Lattice gas on the hyperkagome lattice, with V₁, V₂ and V₂″

The infinite hyperkagome lattice has sites (1,−1,−1), (2,0,−1), (−1,1,−1), (1,0,0), (0,1,0), (−1,2,0), (−1,−1,1), (0,0,1), (2,2,1), (0,−1,2), (2,1,2), (1,2,2), repeated with periods (4,0,0), (0,4,0) and (0,0,4), with metric R² = x² + y² + z². Each site has an occupation n = 0 or 1, and H = Σ V nᵢnⱼ, counting each pair once, with couplings labelled by symmetry class.

class | R² | example | pairs per site
1 | 2 | (1,0,0) to (0,1,0) | 2
2 | 6 | (2,0,−1) to (0,1,0) | 2
2″ | 6 | (0,1,0) to (2,2,1) | 1

Bound the least energy per site E₀ at each density θ from 0 to 1/2, for (V₁, V₂, V₂″) = (4, −1, 1), (8, 1, −3), (10, −4, −9) and (−4, 1, 4).

With spatial averages θ = ⟨n⟩ and P = ⟨nᵢnⱼ⟩, the energy per site is E = 2V₁P₁ + 2V₂P₂ + V₂″P₂″. An inequality that holds in every state of a small cluster can be averaged over all the cluster's symmetry images. That makes it a linear constraint on these moments in any configuration, periodic or not. Below, a, b, c, … are the values on a cluster's sites, in order, and brackets give the classes of their pairs. Coexisting domains of two structures attain the chord between their points (θ, E). Kanamori's method proves a chord to be E₀ by writing E minus the chord as a sum of nonnegative terms.

For (4, −1, 1), E = 8P₁ − 2P₂ + P₂″. A search of periodic cells suggests these structures, with moments (θ, P₁, P₂, P₂″):
I: the empty lattice; (0, 0, 0, 0); E = 0
II: particles only where 2x + y ≡ 2, 3 mod 4 (12-site cell, space group P4₁2₁2); (1/3, 0, 1/3, 0); E = −2/3
III: vacancies only where 2x + z ≡ 0, 3 mod 4 (12-site cell, space group P4₁2₁2); (2/3, 1/3, 2/3, 1/3); E = 5/3

On the pair a (2,0,−1), b (0,1,0) [in class 2], L₁ = ⟨b(1−a)⟩ = θ − P₂ ≥ 0.
Chord I–II is exact, as E + 2θ = 2L₁ + 8P₁ + P₂″ ≥ 0.
On the equilateral triangle a (1,0,0), b (3,−1,1), c (2,1,2) [all pairs in class 2″], the integer N = a+b+c has ⟨N⟩ = 3θ and ⟨N²⟩ = 3θ + 6P₂″, so (N−1)(N−2) ≥ 0 gives L₂ = 1 − 3θ + 3P₂″ ≥ 0.
On (1,0,0), (0,1,0), (0,0,1) [all pairs in class 1], (a+b+c−1)(a+b+c−2) ≥ 0 gives L₃ = 1 − 3θ + 3P₁ ≥ 0.
Chord II–III is exact, as E − (7θ − 3) = 2L₁ + (1/3)L₂ + (8/3)L₃ ≥ 0.

So at chemical potential μ the ground state has θ = 1/3 for −2 < μ < 7. A linear program at fixed θ also bounds E₀, starting from the range that the one-site moment leaves each term alone (Fréchet's inequalities). At the θ of II these already give E₀ ≥ −2/3, which it attains. The L add nothing there.

For (8, 1, −3), E = 16P₁ + 2P₂ − 3P₂″. The candidates are:
I: θ = 0, E = 0
IV: particles only at (0,1,0), (2,2,1), (1,3,3), with periods (4,0,0), (0,4,0), (0,0,4) (12-site cell, space group R32); (1/4, 0, 0, 1/4); E = −3/4
V: particles only at (0,1,−4), (2,2,−3), (0,3,−2), (2,0,−1), (3,2,0), (0,0,1), (1,2,2), (3,1,3), (1,0,4), (3,3,5), (2,1,6), (1,3,7), with periods (4,0,0), (0,4,0), (0,0,12) (36-site cell, space group P4₃2₁2); (1/3, 0, 1/9, 1/3); E = −7/9
VI: particles only where 2x + y ≡ 0, 3 mod 4 (12-site cell, space group C222₁); (1/2, 1/6, 1/6, 1/2); E = 3/2

On (0,1,0), (2,2,1) [in class 2″], L₄ = ⟨b(1−a)⟩ = θ − P₂″ ≥ 0.
Chord I–IV is exact, as E + 3θ = 3L₄ + 16P₁ + 2P₂ ≥ 0.
On a (2,0,−1), b (3,1,−1), c (1,0,0), d (0,1,0), e (2,2,1), add these lines, whose means follow the arrows:
  −(a + b + c) → −3θ
  ab + ac + cd → 3P₁
  ad + bc + be → 3P₂
  −de → −P₂″
Over 2⁵ states the least sum is −1, so L₅ = 1 − 3θ + 3P₁ + 3P₂ − P₂″ ≥ 0.
Chord IV–V is exact, as E − (−(1/3)θ − 2/3) = (7/3)L₄ + (2/3)L₅ + 14P₁ ≥ 0.
Chord V–VI is exact, as E − ((41/3)θ − 16/3) = (14/3)L₃ + (7/3)L₄ + (2/3)L₅ ≥ 0.
So θ = 1/4 for −3 < μ < −1/3 and θ = 1/3 for −1/3 < μ < 41/3. At θ = 1/3 the linear program's bound, with Fréchet's inequalities always kept, drops from −7/9 to −1 without L₅. No other single L matters there.

For (10, −4, −9), E = 20P₁ − 8P₂ − 9P₂″. The candidates are:
I: θ = 0, E = 0
V: θ = 1/3, E = −35/9
VII: particles only at (2,1,−2), (2,0,−1), (3,−2,0), (0,1,0), (0,0,1), (2,2,1), (3,3,1), (1,2,2), (0,3,2), (1,−1,3), (3,1,3), (1,0,4), with periods (4,0,0), (0,4,4), (0,4,−4) (24-site cell, space group P4₁); (1/2, 1/6, 1/3, 1/2); E = −23/6

On a (0,−1,−2), b (−2,0,−1), c (−1,−2,0), d (1,0,0), e (0,1,0), f (0,0,1), add:
  3(a + b + c) → 9θ
  3(de + df + ef) → 9P₁
  −3(ad + be + cf) → −9P₂
  −2(ab + ac + bc) → −6P₂″
Over 2⁶ states the least sum is 0, so L₆ = 3θ + 3P₁ − 3P₂ − 2P₂″ ≥ 0.
Chord I–V is exact, as E + (35/3)θ = (11/3)L₄ + (8/3)L₆ + 12P₁ ≥ 0.
Chord V–VII is exact, as E − ((1/3)θ − 4) = 4L₃ + (11/3)L₄ + (8/3)L₆ ≥ 0.
So θ = 1/3 for −35/3 < μ < 1/3. At θ = 1/2 the linear program's bound drops from −23/6 to −47/9 without L₃ and −31/6 without L₆. No other single L matters there.

For (−4, 1, 4), E = −8P₁ + 2P₂ + 4P₂″. The candidates are:
I: θ = 0, E = 0
VIII: particles only at (2,1,−2), (2,0,−1), (3,1,−1), (1,0,0), (0,1,0), (3,2,0), (0,0,1), (1,3,3), with periods (4,0,0), (0,4,4), (0,4,−4) (24-site cell, space group P4₁); (1/3, 1/4, 1/6, 0); E = −5/3
IX: vacancies only at (2,1,−2), (3,−2,0), (2,−2,1), (3,−1,1), (0,0,1), (1,−2,2), (0,−1,2), (1,−1,3), with periods (4,0,0), (0,4,4), (0,4,−4) (24-site cell, space group P4₁); (2/3, 7/12, 1/2, 1/3); E = −7/3

On (2,0,−1), (1,0,0), (0,1,0) [ab, bc in class 1; ac in 2], (a−b+c)(a−b+c−1) ≥ 0 gives L₇ = θ − 2P₁ + P₂ ≥ 0.
On the tetrahedron a (1,0,0), b (3,−1,1), c (0,0,1), d (2,1,2) [ac in 1; ab, ad, bd in 2″; cd in a further class 2‴, with R² = 6; bc in a further class 4, with R² = 10], N = a+b−c+d has ⟨N⟩ = 2θ and ⟨N²⟩ = 4θ − 2P₁ + 6P₂″ − 2P₂‴ − 2P₄, so N(N−1) ≥ 0 gives θ − P₁ + 3P₂″ − P₂‴ − P₄ ≥ 0. On the tetrahedron a (−1,−2,0), b (1,0,0), c (2,−2,1), d (0,0,1) [bd in 1; ad in 2; bc in 2‴; ab, cd in a further class 3, with R² = 8; ac in 4], N = a+b+c−d has ⟨N⟩ = 2θ and ⟨N²⟩ = 4θ − 2P₁ − 2P₂ + 2P₂‴ + 2P₄, so N(N−1) ≥ 0 gives θ − P₁ − P₂ + P₂‴ + P₄ ≥ 0. Adding these two cancels P₂‴ and P₄ and leaves L₈ = 2θ − 2P₁ − P₂ + 3P₂″ ≥ 0.
Chord I–VIII is exact, as E + 5θ = 3L₇ + L₈ + P₂″ ≥ 0.
On (1,−1,−1), (1,0,0), (0,1,0) [ab, bc in 1; ac in a further class 2′, with R² = 6], (a−b+c)(a−b+c−1) ≥ 0 gives θ − 2P₁ + P₂′ ≥ 0. On (−1,2,0), (0,0,1), (−2,1,2) [ab, ac in 2; bc in 2‴], (b+c−a)(b+c−a−1) ≥ 0 gives θ − 2P₂ + P₂‴ ≥ 0. On (2,0,−1), (0,1,0), (3,2,0) [ab in 2; ac in 2′; bc in 4], (b+c−a)(b+c−a−1) ≥ 0 gives θ − P₂ − P₂′ + P₄ ≥ 0. On a (1,0,0), b (0,1,0), c (3,−1,1), d (0,0,1), e (2,1,2), f (1,2,2) [ab, ad, bd, ef in 1; ac, ae, ce, df in 2″; bf, de in 2‴; af, be in a further class 3″, with R² = 8; cd in 4; bc, cf in a further class 5″, with R² = 14], N = a+b+c−2d+e−f has ⟨N⟩ = θ and ⟨N²⟩ = 9θ − 8P₁ + 10P₂″ − 6P₂‴ − 4P₄, so N(N−1) ≥ 0 gives 4θ − 4P₁ + 5P₂″ − 3P₂‴ − 2P₄ ≥ 0. Adding these four with weights 2, 3, 2 and 1 cancels P₂′, P₂‴ and P₄ and leaves L₉ = 11θ − 8P₁ − 8P₂ + 5P₂″ ≥ 0.
Chord VIII–IX is not proved: E − (−2θ − 19/18) = (19/18)L₂ + (10/3)L₇ + (1/6)L₉ ≥ 0 falls 1/18 short, at moments (13/36, 7/24, 2/9, 1/36) for which no structure was found.
At θ = 1/3 the linear program's bound drops from −5/3 to −8/3 without L₇ and −31/18 without L₈. No other single L matters there.

The searches whose results were kept took 0.3 s, with candidate clusters and inequalities already listed.